Stretching zero-point energy of dimethyl selenide

Consider the 8 bonds of dimethyl selenide (SMILES C[Se]C), leaving out all other motion: 1 and 2 are C–Se (1.962 Å, a = 1.53 Å⁻¹); 3 and 4 are C–H (1.099 Å, a = 1.93 Å⁻¹); 5, 6, 7 and 8 are C–H (1.099 Å, a = 1.96 Å⁻¹). With Δrᵢ a bond's extension and aᵢ its Morse parameter, let xᵢ = aᵢΔrᵢ ∈ ℝ, pᵢ = −i∂/∂xᵢ and yᵢ = 1 − exp(−xᵢ). Wilson's kinetic matrix and B3LYP/def2-SVP force constants, rounded and without couplings under 0.4%, give symmetric matrices g and f. In cm⁻¹, H = p·gp + y·fy, with

p·gp = 3.78(p₁² + p₂²) + 67.5(p₃² + p₄²) + 69.7(p₅² + p₆² + p₇² + p₈²) − 0.12p₁p₂ − 2.4(p₁p₃ + p₂p₄) − 3(p₁p₅ + p₁p₆ + p₂p₇ + p₂p₈) − 3.5(p₃p₅ + p₃p₆ + p₄p₇ + p₄p₈) − 3.7(p₅p₆ + p₇p₈),
y·fy = 28900(y₁² + y₂²) + 36500(y₃² + y₄²) + 35000(y₅² + y₆² + y₇² + y₈²) + 640(y₁y₃ + y₂y₄) + 930(y₁y₅ + y₁y₆ + y₂y₇ + y₂y₈) + 330(y₁y₇ + y₁y₈ + y₂y₅ + y₂y₆).

Bound its lowest eigenvalue E. All claims are about this model, not about experiment.

Bounds, including any figure marked "at least", are rounded outwards (lower ones down, upper ones up); within lower bounds, ε and d·η/2 are rounded up, and the bonds' energies down. The percentages below come from the printed numbers.

Uncoupled, each bond would be a Morse oscillator with energy √(gᵢᵢfᵢᵢ) − gᵢᵢ/4, in all 2·329.573 + 2·1552.759 + 4·1544.465 = 9942.524. Since |2gᵢⱼpᵢpⱼ| ≤ ε(gᵢᵢpᵢ² + gⱼⱼpⱼ²) for ε = |gᵢⱼ|/√(gᵢᵢgⱼⱼ), and likewise for f, paying for the cross terms leaves the shares (0.722, 0.722, 0.872, 0.872, 0.854, 0.854, 0.854, 0.854) of the gᵢᵢ and (0.948, 0.948, 0.99, 0.99, 0.979, 0.979, 0.979, 0.979) of the fᵢᵢ. So E ≥ 2·272.76 + 2·1443.67 + 4·1413.25 = 9085.86, and with one quantum in bond 1 the next level is at least 9627.28.

Completing a square with any vector field F(x) gives p·gp ≥ div F − F·g⁻¹F. Take F = N(y − η) for a matrix N with diagonal d, so that div F = Σdᵢ(1 − yᵢ), and put η = f⁻¹d/2. What remains is a quadratic form, and

E ≥ tr N − d·η/2 whenever f − Nᵀg⁻¹N ⪰ 0.

For N = diag(249, 249, 1499.3, 1499.3, 1483.3, 1483.3, 1483.3, 1483.3) that matrix has the pivots 12100, 12100, 2720, 2720, 2150, 105, 2130, 7.15, and E ≥ 9429.8 − 94.24. The choice N = √(gf) makes the matrix vanish. Its trace is half the sum of the harmonic frequencies 647.7, 658.3, 3045.2, 3046.5, 3165.0, 3165.0, 3173.8, 3173.8, which before their rounding is at least 10037.621. It has d = (326.96, 326.96, 1569.19, 1569.19, 1561.33, 1561.33, 1561.33, 1561.33) and η = (0.00445, 0.00445, 0.0215, 0.0215, 0.0222, 0.0222, 0.0222, 0.0222), whose unrounded values give d·η/2 ≤ 104.525.

From above, take the product of exp(−bᵢ(1 − mᵢ)xᵢ + bᵢyᵢ), with b = (87.44, 87.44, 23.25, 23.25, 22.41, 22.41, 22.41, 22.41) and means ⟨y⟩ = m = (0.00451, 0.00451, 0.0215, 0.0215, 0.0222, 0.0222, 0.0222, 0.0222). Its energy is 4919.27 (kinetic) + 4919.42 (variances) + 104.55 (m·fm). Ritz's method multiplies it by polynomials in y. Each distance below is to the best opposite bound, 9933.096 or 9933.132, relative to the anharmonic correction 104.525.

method | bound | distance | time
N diagonal | ≥ 9335.56 | 572% | 30 ms
N on bonds that meet (34 entries) | ≥ 9923.1 | 9.6% | 70 ms
N full (64 entries) | ≥ 9933.096 | 0.034% | 30 ms
degree 0 (1 function) | ≤ 9943.3 | 9.8% | 50 ms
degree 2 (45 functions) | ≤ 9933.35 | 0.24% | 60 ms
degree 4 (495 functions) | ≤ 9933.134 | 0.036% | 100 ms
degree 6 (3003 functions) | ≤ 9933.132 | 0.034% | 300 ms

Temple's inequality cannot start, since 9627.28 is 306 below the trial energy. So 9933.096 ≤ E ≤ 9933.132 for dimethyl selenide, and the uncoupled value is too high by at least 9.3.

Forcing some entries of N to zero, and maximizing its trace again, shows what the 5 kinds of pair with the largest |NᵢⱼNⱼᵢ| are worth; the loss is the fall in the lower bound. Couplings are relative to the geometric mean of the diagonal, and the correlation of the y's is the Ritz state's.

pairs | bonds | in g | in f | correlation | loss
(5,6) (7,8) | C–H, C–H | −0.027 | 0 | −0.013 | 82
(3,5) (3,6) (4,7) (4,8) | C–H, C–H | −0.026 | 0 | −0.013 | 110
(1,5) (1,6) (2,7) (2,8) | C–Se, C–H | −0.092 | 0.015 | −0.042 | 160
(1,3) (2,4) | C–Se, C–H | −0.075 | 0.010 | −0.033 | 95
(1,2) | C–Se, C–Se | −0.016 | 0 | −0.008 | 4.5

For other masses, recalculate the full N, and the Ritz value at degree 6 with b and m adapted to the new g. A deuteron on bond 3 makes g₃₃ = 36.37 and 9522.390 ≤ E ≤ 9522.429. A deuteron on bond 5 makes g₅₅ = 37.6 and 9524.993 ≤ E ≤ 9525.033. In this model deuterium therefore prefers bond 3 (C–H), by at least 2.5 cm⁻¹.

Gaps and ratios use the printed bounds unless stated. Intermediate decimals and uncertified values are each rounded from full precision. The final lower bound is that of the full N, kept to eight decimals.